Is there a gap in a qubit chain with the moves 010 ↔ 100 and 101 ↔ 110?

Each site of an infinite chain has the states |0⟩, |1⟩, and H = Σhᵢ, where hᵢ acts on 3 consecutive sites as 3P₁ + 2P₂ + (1/2)P₃, with orthogonal projectors on
P₁: 2|010⟩ − |100⟩
P₂: |101⟩ − 3|110⟩
P₃: |111⟩
Bound Δ, the infimum of the positive spectrum over all finite defects and domain walls between zero-energy states.

All bounds are rounded outwards (lower ones down, upper ones up). The percentage width comes from the printed bounds, as does the percentage after “at least”, which is rounded down.

The moves conserve the count N(1). Up to period 3, the repeating pattern on which no term acts is 0.

Upper bounds. H maps a finite defect in such patterns only to other shapes and positions of it, and any positive level among these is at least Δ (z is the Bloch phase per step, tried at ±1). A search of hundreds of defects for low levels gave this example:
- …000 1 000… only hops, in steps of 1. On it 5H = 15 − 6z − 6z⁻¹. At z = 1 this is 3/5.

On 4 sites, h₁+h₂ splits the strings on which it acts into connected classes:
0010 0100 1000: [[12,−6,0], [−6,15,−6], [0,−6,3]]/5, eigenvalues 0, 9/5, 21/5
0101 0110 1001: [[13,−3,−6], [−3,9,0], [−6,0,3]]/5, characteristic polynomial x(25x² − 125x + 138), eigenvalues 0, (25 − √73)/10, (25 + √73)/10
0111: 1/2
1010 1100: [[13,−9], [−9,12]]/5, characteristic polynomial x² − 5x + 3, eigenvalues (5 − √13)/2, (5 + √13)/2
1011 1101 1110: [[2,−6,0], [−6,20,−6], [0,−6,23]]/10, characteristic polynomial 50x³ − 225x² + 237x − 1, eigenvalues 0.00424, 1.67, 2.82
1111: 1

On 5 sites, h₁+h₂+h₃ has these classes:
00010 00100 01000 10000: [[12,−6,0,0], [−6,15,−6,0], [0,−6,15,−6], [0,0,−6,3]]/5, characteristic polynomial x(x − 3)(25x² − 150x + 153), eigenvalues 0, (15 − 6√2)/5, 3, (15 + 6√2)/5
00101 00110 01001 10001: [[13,−3,−6,0], [−3,9,0,0], [−6,0,15,−6], [0,0,−6,3]]/5, characteristic polynomial x(25x³ − 200x² + 477x − 342), eigenvalues 0, 1.36, 2.33, 4.31
00111: 1/2
01010 01100 10010 10100 11000: [[25,−9,−6,0,0], [−9,12,0,0,0], [−6,0,15,−6,0], [0,0,−6,16,−9], [0,0,0,−9,12]]/5, eigenvalues 0.608, 1.36, 2.74, 4.95, …
01011 01101 01110 10011: [[26,−6,0,−12], [−6,20,−6,0], [0,−6,23,0], [−12,0,0,6]]/10, characteristic polynomial 250x⁴ − 1875x³ + 4440x² − 3260x + 3, eigenvalues 0.000921, 1.45, 2.62, 3.43
01111: 1
10101 10110 11001 11010 11100: [[28,−6,−18,0,0], [−6,20,0,−6,0], [−18,0,24,0,0], [0,−6,0,44,−18], [0,0,0,−18,29]]/10, eigenvalues 0.649, 1.51, 2.18, 4.49, …
10111 11011 11101 11110: [[7,−6,0,0], [−6,20,−6,0], [0,−6,25,−6], [0,0,−6,28]]/10, characteristic polynomial (2x − 5)(50x³ − 275x² + 394x − 124), eigenvalues 0.438, 1.67, 5/2, 3.39
11111: 3/2

A short certificate, checked exactly, is M = 0.39{h₁,h₂} + 0.61{h₂,h₃} + {h₁,h₃} + ΣᵢΣ_P aᵢ(P) g(P) Pᵢ ≥ 0, where h = Σg(P) P:
projector | g | a₁, a₂, a₃ | g − Σa
P₁ | 3 | 0.65, 1.13, 0.93 | 0.29
P₂ | 2 | 0.52, 0.65, 0.54 | 0.29
P₃ | 1/2 | −1.35, 1.16, 0.4 | 0.29
The anticommutators have total weight 1 at each distance up to 2, as in H², and farther terms commute and have products ≥ 0. So the translates of M add up to at most H² − 0.29H, and Δ ≥ 0.29.

Lower bounds. Let εₘ be the least nonzero level of m consecutive terms with open ends. Terms more than 2 apart commute, so their products are ≥ 0, and ‖h‖ ≤ 3. Squaring the block and adding its translates, as Knabe did, then gives Δ ≥ (mεₘ − 2² × 3)/(m − 2), which no length below makes positive. More flexibly, a semidefinite program makes Σᵢⱼhᵢhⱼ/(m − |i − j|) − γΣhᵢ/m + Y⊗1 − 1⊗Y ≥ 0 on the block, where Y acts on the excited states of m − 1 terms, within each class of strings that they connect. Over all translates Y cancels and only distant products are missing, so H² ≥ γH and Δ ≥ γ.
m | largest matrix | εₘ ≥ | in the class of | unknowns in Y | γ | seconds
3 | 5 | 0.000921 | 01011 | 17 | 0.599999 | 0.03
4 | 9 | 0.000222 | 001011 | – | not run | <0.01
5 | 14 | 0.00005 | 0001011 | – | not run | 0.02
6 | 28 | 0.00001 | 00001011 | – | not run | 0.03
7 | 48 | 0.000003 | 000001011 | – | not run | 0.05
8 | 90 | 0.0000008 | 0000001011 | – | not run | 0.09
9 | 165 | 0.0000002 | 00000001011 | – | not run | 0.2

What mattered at m = 3. Each version of that inequality is limited by a worst block state (uncertified), whose products at distance 0, 1, … add up to about the best γ, in units of its energy. With Y = 0 it has <1, 70, 30% of its energy on successive terms, whereas Y forces equal shares.
version | % of its energy in the leading parts of h | products by distance | γ
Y = 0 | P₃: 65, P₂: 35, the rest: <1 | 1.037, −1.505, ≈0 | none
full | P₁: 100 | 3.000, −2.400, ≈0 | 0.599999

So 0.599999 ≤ Δ ≤ 3/5, a width of under 0.001% of the upper bound. The level ε₉ ≤ 0.0000003, with ≈0, ≈0, ≈0, ≈0, ≈0, ≈0, <1, 79, 21% of its energy on successive terms, lies at least 99% below Δ: the ends put it inside the bulk gap.